Error bounds on the spin population of C in triplet GeC

GeC has a bond of 1.80 Å, with z pointing from Ge to C. Ĥ is the Coulomb Hamiltonian of 8 electrons (30 more are frozen) in 8 orbitals: 7σ² 8σ² 4π³ 9σ¹ of Hartree–Fock (ROHF) in cc-pVTZ, and the 3 virtual combinations closest to the STO-3G space. Its rounded integrals define a finite-basis problem, not the continuum one. Energies are in mEh, with totals counted from E(ROHF) = −2113.102 Eh. The spin-averaged Fock levels are 7σ −818 (60% on C), 8σ −477 (84% on Ge), 4π −315/−161, 9σ −192 (85% on C), 5π 153/162 and 10σ 490 (62% on Ge). Percentages are uncertified weights of orbitals on atoms and, below, of vectors in excitations i → a of the ROHF determinant (only the largest are listed).

ψ is the lowest of 592 ³B₂ states (in C₂v), and A is the spin population of C, n↑ − n↓ on that atom for the largest S_z. Operators are projected on these states. Atomic orbitals are the valence STO-3G functions, projected on the active orbitals and Löwdin-orthogonalized. Enclose ⟨A⟩ in ψ from the means E, a and standard deviations σ, Δ of Ĥ, A in trial states φ: configuration interaction truncated by excitation rank. A sharp floor under the second level may be used. Bounds are rounded outwards. Widths are taken from the printed bounds; other table entries, intermediate steps and diagnostics use unrounded values.

As an exception, ratios quoted in the text come from the printed numbers. Bounds on sin θ are rounded up, and the worst-case cos θ down.

The one-electron matrix of n↑ has the rounded eigenvalues 0 (×4), 1 (×4). Filling the unrounded ones from either end with 5 up spins and 3 down spins gives A₋ = −2 ≤ A ≤ A₊ = 4. Shell by shell, ROHF gives 0.8027 (4π) + 0.8537 (9σ) ≈ 1.656. The determinant's Δ² = 0.835² is 58% 4π → 5π, 22% 7σ → 10σ and 9.9% 9σ → 10σ, and its σ² = 286² is 26% 4π² → 5π², 16% 7σ 4π → 5π 10σ and 11% 4π 9σ → 5π 10σ. The second ³B₂ level (37% 8σ → 9σ), rounded down, is β = 52. A verified Cholesky factorization of Ĥ − β plus a rank-one term proves that only ψ lies below it (this step needs the whole matrix, and is not timed below).

Write ψ = φ cos θ + χ sin θ, with χ ⊥ φ. Any admixture of levels above β adds to the spread of φ's energy, so (Temple, Eckart) tan θ ≤ σ/(β − E), which for CISD is 105.1/(52 + 80.2): at worst, sin θ = 0.623 and cos θ = 0.7822. If B ⪰ 0 has mean b in φ, Cauchy–Schwarz gives ⟨B⟩ ≥ ⟨ψ|B|φ⟩²/b ≥ (b cos θ − Δ sin θ)²/b for a positive bracket (Weinhold). Here a = 1.646 and Δ = 0.9453. For B = A + 2 the bracket is 3.646×0.7822 − 0.9453×0.623 = 2.263, so ⟨A⟩ ≥ −2 + 2.263²/3.646 ≈ −0.60. For B = 4 − A the bracket is 2.354×0.7822 − 0.9453×0.623 = 1.252, so ⟨A⟩ ≤ 4 − 1.252²/2.354 ≈ 3.34.

The same steps for each trial state, with the milliseconds taken to find it, give:
φ | dimension | ms | E | σ | a | Δ | sin θ ≤ | lower | upper
ROHF | 1 | <0.1 | 0.0 | 286 | 1.656 | 0.835 | 0.984 | A₋ | A₊
CIS | 14 | 0.3 | −6.9 | 277 | 1.786 | 0.809 | 0.979 | A₋ | A₊
CISD | 91 | 0.6 | −80.2 | 105 | 1.646 | 0.945 | 0.623 | −0.60 | 3.34
CISDT | 288 | 4 | −83.6 | 75.3 | 1.643 | 0.954 | 0.486 | 0.03 | 2.92
CISDTQ | 502 | 15 | −87.1 | 19.7 | 1.621 | 0.973 | 0.141 | 1.28 | 1.94
CISDTQ5 | 582 | 24 | −87.3 | 6.96 | 1.620 | 0.973 | 0.0499 | 1.51 | 1.73

Every interval contains the ROHF value, 1.656, so the direction of the correlation shift is not decided. ⟨A⟩ is positive, as CISDT is the first to prove. The width at CISDTQ5 is 6.0 times 0.0366, the distance from ROHF's 1.6565 to the uncertified true 1.6199.

Diagonalization (uncertified) gives E₀ = −87.28 and ⟨A⟩ = 1.6199, and locates the slack. For some of the trial states, the table compares the bound on sin θ that an exact E₀ would allow with the true value, and then shows what the error χ is made of and how much it changes ⟨A⟩:
φ | E − E₀ | Eckart's √((E − E₀)/(β − E₀)) | true sin θ | χ | unsigned cosine of χ and (A − a)φ | linear term, sin 2θ ⟨χ, Aφ⟩ | ⟨A⟩ − a
CISD | 7.1 | 0.23 | 0.083 | 39% quadruples | 0.13 | −0.021 | −0.026
CISDT | 3.7 | 0.17 | 0.059 | 79% quadruples | 0.19 | −0.021 | −0.023
CISDTQ | 0.18 | 0.036 | 0.0094 | 86% 5-fold excitations | 0.049 | −0.00091 | −0.00097
CISDTQ5 | 0.018 | 0.012 | 0.0026 | 97% 6-fold excitations | 0.029 | −0.00015 | −0.00015

At CISDT, the bound on sin θ is 8.2 times the truth: it allows for an error only 139 above E₀, while the root-mean-square excitation is 1280. For CISDT, (A − a)φ is 89% singles and χ mainly quadruples, and taking the two as parallel overstates the linear term 5.3-fold.

With CISDTQ5's sin θ ≤ 0.0499, other observables are bounded too:
observable | range | ROHF | a | Δ | lower | upper
quadrupole moment Θ_zz, ½Σq(3z² − r²) over all charges q, about the centre of nuclear charge (in ea₀²) | [−31.7, 32.4] | −1.5 | −1.2 | 7.49 | −2.0 | −0.3
dipole moment μ_z, Σqz over all charges q, about the centre of nuclear charge (in D) | [−30.4, 31.2] | −1.7 | −1.8 | 6.57 | −2.5 | −1.0

Varying Ge–C, with new orbitals, CISDTQ5 gives:
Ge–C | β − E | σ | sin θ ≤ | range | a | Δ | lower | upper
1.60 Å | 146 | 5.71 | 0.0390 | [−2, 4] | 1.62 | 0.976 | 1.53 | 1.70
1.80 Å | 139 | 6.96 | 0.0499 | [−2, 4] | 1.62 | 0.973 | 1.51 | 1.73
2.10 Å | 109 | 7.72 | 0.0708 | [−2, 4] | 1.68 | 0.932 | 1.52 | 1.82
2.40 Å | 81 | 6.61 | 0.0809 | [−2, 4] | 1.74 | 0.847 | 1.57 | 1.89
2.90 Å | 38 | 3.96 | 0.105 | [−2, 4] | 1.70 | 0.651 | 1.52 | 1.87